Two spinless fermions in a triple well, in one dimension

Two spinless fermions (ħ = m = 1) move in the continuum on the whole line, in the potential v(x) = −4 exp(−(x + 2.5)²) − 4 exp(−x²) − 4 exp(−(x − 2.5)²). They have the Gaussian repulsion w(r) = exp(−4r²). E is the lowest level, and E′ the second level.

Bounds, including those on v, orbital energies and Onsager's cost, are rounded outwards (lower ones down, upper ones up). Tabulated gaps come from the printed numbers.

Cutting the line at ±6 with Neumann conditions can only lower E, and v ≥ −0.001 outside. With one or two particles out there, their repulsion dropped and the rest bounded as below, the energy is at least −2.984 − 0.001 = −2.985 or −2 × 0.001 = −0.002. So a lower bound for |x| < 6 holds on the whole line, up to −2.985.

Inside the cuts, orbitals 1 to 4 have energies of at least −2.98372, −2.84019, −2.71380, −1.31764. Dropping w gives E ≥ −2.98372 − 2.84019 = −5.82391.

Onsager: w is positive definite, so the two particles with countercharges 0.4, 0.3 and 0.4 at −2.5, 0 and 2.5 have energy ≥ 0, self-terms included. In place of their repulsion, v gains 0.4w(|x + 2.5|) + 0.3w(|x|) + 0.4w(|x − 2.5|), at a cost of ½(2 + 0.4² + 0.3² + 0.4²)w(0) + 0.24w(2.5) + 0.16w(5) ≤ 1.206. The new levels inside the cuts give E ≥ −2.810 − 2.618 − 1.206 = −6.634, worse than dropping w.

A preliminary trial state gives E ≤ −5.82. Bazley's inequality w ≥ P[P(w + c)⁻¹P]⁻¹P − c holds for any projection P and shift c > 0. If P keeps the orbital products with energy under the cutoff −5.82 + c, all others stay at or above −5.82, and a finite matrix gives the bound. For the orbitals (1,2) alone, ⟨w⟩ ≈ 0.0884 − 0.0863 ≈ 0.0021 would become 1/9.927 − 0.1 ≈ 0.0007 at c = 0.1. The cutoff −5.72 keeps one state and gives −5.824. The best trial state's main configurations in the first eight orbitals have these uncertified weights.
orbitals | energy | in that matrix's lowest state | in the best trial state
(1,2) | −2.98372 − 2.84019 = −5.82391 | 1.0000 | 0.9999
all others | – | under 0.0005 | 0.0001

Rayleigh–Ritz with walls at ±6 gives upper bounds, and gaps are relative to w's effect, 0.00203.
c | cutoff | Neumann states | lower | upper | gap | time
0.1 | −5.72 | 1 | −5.8232 | −5.8217 | 74% | 30 ms
1.5 | −4.32 | 3 | −5.82214 | −5.82177 | 18% | 20 ms
3 | −2.82 | 13 | −5.82200 | −5.82182 | 8.9% | 30 ms
5 | −0.82 | 32 | −5.821940 | −5.821842 | 4.8% | 40 ms
10 | 4.18 | 89 | −5.821902 | −5.821864 | 1.9% | 40 ms
30 | 24.18 | 321 | −5.8218907 | −5.8218837 | 0.34% | 0.10 s
At the fixed cutoff 4.18, c = 0.5 gives −5.822256, c = 5 gives −5.821932, c = 10 gives −5.821902 and c = 11 gives only the omitted states' 4.18 − 11 = −6.82. Altogether −5.8218907 ≤ E ≤ −5.8218837. Even without w, the enclosures of the orbital energies would leave a gap of 5.3×10⁻⁶.

The same method encloses the other states.
state | bound without w (inside the cuts) | main orbitals and weight | lower | upper | minus E
second level | −5.69752 | (1,3), over 99% | −5.6942718 | −5.6942641 | [0.1276119, 0.1276266]
third level | −5.55399 | (2,3), over 99% | −5.551754 | −5.551743 | [0.2701297, 0.2701477]

Other repulsions give:
w | E | E′ − E
0.1 exp(−4r²) | [−5.82369, −5.82368] | [0.12651, 0.12653]
0.25 exp(−4r²) | [−5.82338, −5.82336] | [0.12669, 0.12672]
0.5 exp(−4r²) | [−5.82287, −5.82285] | [0.12699, 0.12703]
1.5 exp(−4r²) | [−5.82098, −5.82096] | [0.12819, 0.12823]